The magnetization curve of the spin-1 Heisenberg bond-alternating chain

Each cell n ∈ ℤ has spins aₙ and bₙ of length 1 (ħ = 1), and

H = H₀ − h Sᶻ_total, with H₀ = Σₙ [aₙ·bₙ + 0.75 bₙ·aₙ₊₁].

Bound M, the ground state's Sᶻ per cell, for h ≥ 0.

Bounds on energies, M and h are rounded outwards (lower ones down, upper ones up). Widths come from the printed bounds.

Let e(h) be the ground-state energy per cell. At h = 2.4, the translates of

K = 0.3 a₁·b₁ + 0.7 a₂·b₂ + 0.6 b₁·a₂ + 0.15 b₂·a₃ − 0.4 aᶻ₁ − 1.8 aᶻ₂ − 0.2 aᶻ₃ − 1.2 bᶻ₁ − 1.2 bᶻ₂

add up to H. The lowest sectors of K begin at −3.526 for total Sᶻ = 1 (45 states), −3.653 for 2 (30), −3.711 for 3 (15) and −3.609 for 4 (5). So e(2.4) ≥ −3.711.

Below, L ≤ e comes in the same way from clusters of up to six spins, with the best added operator that cancels between translates. These are separate certificates, which are not printed, and L(2.4) = −3.665 improves on the bound from K. A matrix-product state with ⟨H₀⟩ ≤ ε and magnetization m (both rounded safely) gives e ≤ U = ε − hm, rounded up. Reversing all spins shows that M ≥ 0 for h > 0. A ground state at h is a trial state at h′, so (h′ − h)M ≤ U(h) − L(h′), and the best h′ on each side gives the last column. A cluster certificate proves M = 2 for h > 3.501.

h | ε | m | U | L | proved M
0 | −2.4651 | 0 | −2.4651 | −2.531 | within ±0.13
0.3 | −2.4547 | 0.037 | −2.4658 | −2.531 | 0 to 0.25
0.6 | −2.3954 | 0.1695 | −2.4971 | −2.54 | 0 to 0.39
0.9 | −2.2899 | 0.3098 | −2.5687 | −2.62 | 0.09 to 0.54
1.2 | −2.1326 | 0.4594 | −2.6838 | −2.73 | 0.23 to 0.70
1.5 | −1.9191 | 0.6174 | −2.8452 | −2.894 | 0.38 to 0.85
1.8 | −1.6427 | 0.7847 | −3.0551 | −3.098 | 0.54 to 1.02
2.1 | −1.2949 | 0.9629 | −3.3169 | −3.361 | 0.72 to 1.17
2.4 | −0.9122 | 1.1325 | −3.6302 | −3.665 | 0.89 to 1.36
2.7 | −0.4569 | 1.3111 | −3.9968 | −4.037 | 1.10 to 1.49
3 | 0.0423 | 1.4863 | −4.4166 | −4.442 | 1.26 to 1.67
3.3 | 0.6787 | 1.6878 | −4.891 | −4.917 | 1.49 to 1.87
3.6 | 1.75 | 2 | −5.45 | −5.45 | 2

The trial magnetization rises at every step of this grid until it saturates.

At h = 1.8, the rows 1.2 and 2.4 give (−2.73 + 3.0551)/0.6 ≤ M ≤ (−3.0551 + 3.665)/0.6. That interval depends on the cluster (a run of sites in the order a₁, b₁, a₂, …) as follows. The row a₁…a₃ beats the −3.711 of K on the same cluster, because K has only simple weights and no other added operator.

best of up to three clusters of each length, by the sum of both L | L(1.2) | L(2.4) | M(1.8) | width, as a part of saturation | time
a₁b₁a₂ | −3.039 | −3.811 | 0.02 to 1.26 | 62% | 0.1 s
a₁…b₂ | −2.8 | −3.718 | 0.42 to 1.11 | 35% | 0.2 s
a₁…a₃ | −2.758 | −3.686 | 0.49 to 1.06 | 29% | 0.5 s
first table (up to 6 spins) | −2.73 | −3.665 | 0.54 to 1.02 | 24% | 4 s

The rounded table can't prove an exactly flat plateau, but it limits how wide one can be. A state of magnetization M has ⟨H₀⟩ ≥ L + hM for every row of the first table. To be a ground state it must lie at or below every trial energy, which is possible only between the fields listed here for chosen values of M.

M | ⟨H₀⟩ ≥ | lowest h | highest h
0 | −2.531 | 0 | (−2.2899 + 2.531)/0.3098 ≤ 0.78
1 | −1.261 | (−1.261 + 1.6427)/(1 − 0.7847) ≥ 1.77 | (−0.4569 + 1.261)/(1.3111 − 1) ≤ 2.59